The scattering parameter of the finite-range potential (1 − √r)/r^(3/2) in two dimensions, |m| = 1, bounded by its Born series

In the continuum in two dimensions, H = −∇² + g v(r) (ħ = 1, mass ½), with v(r) = (1 − √r)/r^(3/2) for r < 1 and v = 0 beyond. At zero energy and |m| = 1 the radial function R approaches r − a/r. How tightly do N Born terms confine a at g = 20 and g = −3.6, and what changes with |m| = 2?

Bounds are rounded outwards (lower ones down, upper ones up), as is the limit on the eigenvalues x, but coefficients in formulas go to the nearest. Percentages, except shares of μ, come from the printed numbers.

Expand R/r = Σ(−g)ⁿfₙ from the free solution f₀ = 1. Later orders are bounded and solve −fₙ₊₁″ − 3fₙ₊₁′/r = v fₙ with fₙ₊₁′(1) = −2fₙ₊₁(1). Then a = m₀g − m₁g² + m₂g³ − …, with mₙ = fₙ₊₁(1).

v f₀ = 1/r^(3/2) − 1/r
f₁ = 1/2 − 4√r/5 + r/3
m₀ = 1/30 ≈ 0.03333333
v f₁ = 1/(2r^(3/2)) − 13/(10r) + 17/(15√r) − 1/3
f₂ = 13/90 − 2√r/5 + 13r/30 − 68r^(3/2)/315 + r²/24
m₁ = 1/280 ≈ 0.003571429
v f₂ = 13/(90r^(3/2)) − 49/(90r) + 5/(6√r) − 409/630 + 649√r/2520 − r/24
f₃ = 271/8400 − 26√r/225 + 49r/270 − 10r^(3/2)/63 + 409r²/5040 − 649r^(5/2)/28350 + r³/360
m₂ = 1/2025 ≈ 0.0004938272
v f₃ = 271/(8400r^(3/2)) − 149/(1008r) + 401/(1350√r) − 643/1890 + 403√r/1680 − 3371r/32400 + 2911r^(3/2)/113400 − r²/360
f₄ = 119417/19051200 − 271√r/10500 + 149r/3024 − 802r^(3/2)/14175 + 643r²/15120 − 403r^(5/2)/18900 + 3371r³/486000 − 2911r^(7/2)/2182950 + r⁴/8640
m₃ = 1867/24948000 ≈ 0.00007483566
m₄ ≈ 0.00001178937, m₅ ≈ 1.890597×10⁻⁶, m₆ ≈ 3.057813×10⁻⁷

These are moments of a positive measure μ on the eigenvalues x of the Birman–Schwinger kernel K = √v (−∇²)⁻¹ √v, and a = ∫ g dμ/(1 + gx). Here Tr K = 1/2 = 0.5 and Tr K² = 7/180 ≈ 0.038889, which exceeds each x², so 0 < x < 1/5. For g > −5, Jensen's inequality for dμ shows that (g/30)/(1 + 3g/28) is below a for repulsion and above it for attraction. For x dμ it gives a ≤ g/30 − (g²/280)/(1 + 56g/405). For (1 − 5x)dμ, whose mean is (m₁ − 5m₂)/(m₀ − 5m₁) = 25/351, it gives a ≥ (1521g/63280)/(1 + 25g/351) + (353g/37968)/(1 + g/5). With m₀m₂ − m₁² = 353/95256000, m₀m₃ − m₁m₂ = 547/748440000 and m₁m₃ − m₂² ≈ 2.3405×10⁻⁸, the two-point Gauss rule sharpens the first formula to (g/30 + 0.00300253g²)/(1 + 3829g/19415 + 13243g²/2096820). Decimals are shown rounded, while these formulas, the Born sums and the bounds use unrounded ones. The tables use such rules for N moments, fixing nodes at the ends of the range as needed (Radau, Lobatto), and gaps are relative to a as found by direct integration.

At g = 20 the series diverges, its radius being below m₀/m₁ ≈ 9.333:
N | Born sum | lower | upper | gap
1 | 0.6667 | 0.133 | 0.667 | 210%
2 | −0.7619 | 0.212 | 0.381 | 66%
3 | 3.189 | 0.235 | 0.288 | 21%
4 | −8.785 | 0.2500 | 0.270 | 7.9%
5 | 28.94 | 0.2519 | 0.2570 | 2.0%
6 | −92.06 | 0.25440 | 0.2562 | 0.71%
7 | 299.3 | 0.25451 | 0.25485 | 0.13%
Direct integration (uncertified) gives 0.25474, so the upper bound has 76% of the slack at N = 4.

At g = −3.6 the sector has no bound state, since 3.6 < 5:
N | Born sum | lower | upper | gap
1 | −0.1200 | −0.429 | −0.120 | 141%
2 | −0.1663 | −0.286 | −0.195 | 42%
3 | −0.1893 | −0.236 | −0.2121 | 11%
4 | −0.2019 | −0.2251 | −0.21805 | 3.2%
5 | −0.2090 | −0.2202 | −0.21878 | 0.65%
6 | −0.2131 | −0.21915 | −0.218913 | 0.11%
7 | −0.2155 | −0.218943 | −0.21892244 | 0.0094%
Direct integration (uncertified) gives −0.21892342, so the four-term sum misses by 7.8% and the Gauss rule by 0.40%.

With |m| = 2, R approaches r² − a/r², R/r² = Σ(−g)ⁿfₙ, f₀ = 1 and −fₙ₊₁″ − 5fₙ₊₁′/r = v fₙ with fₙ₊₁′(1) = −4fₙ₊₁(1):
v f₀ = 1/r^(3/2) − 1/r
f₁ = 1/4 − 4√r/9 + r/5
m₀ = 1/180 ≈ 0.005555556
v f₁ = 1/(4r^(3/2)) − 25/(36r) + 29/(45√r) − 1/5
f₂ = 73/2160 − √r/9 + 5r/36 − 116r^(3/2)/1485 + r²/60
m₁ = 1/7920 ≈ 0.0001262626
v f₂ = 73/(2160r^(3/2)) − 313/(2160r) + 1/(4√r) − 1289/5940 + 563√r/5940 − r/60
f₃ = 523/158400 − 73√r/4860 + 313r/10800 − r^(3/2)/33 + 1289r²/71280 − 563r^(5/2)/96525 + r³/1260
m₂ = 1643/389188800 ≈ 4.221601×10⁻⁶
m₃ = 1303/7783776000
Now Tr K = 1/4 = 0.25 and Tr K³ = 29/158400 ≈ 0.00018308, so 0 < x < 1/17.6. For g > −17.6, (2457g/534868)/(1 + 25279g/1621620) + (5788g/6017265)/(1 + 5g/88) ≤ a ≤ g/180 − (g²/7920)/(1 + 1643g/49140). At g = 20 that is 0.07904 ≤ a ≤ 0.0809, around the integrated 0.07984, a gap of 2.3% instead of 21%. The Gauss rule (g/180 + 2131g²/12733600)/(1 + 3059g/57880 + 0.000441265g²) gives a ≥ 0.07971. Numerically, the largest x is 1/20.21 instead of 1/6.131, and its share of μ 17% instead of 48%.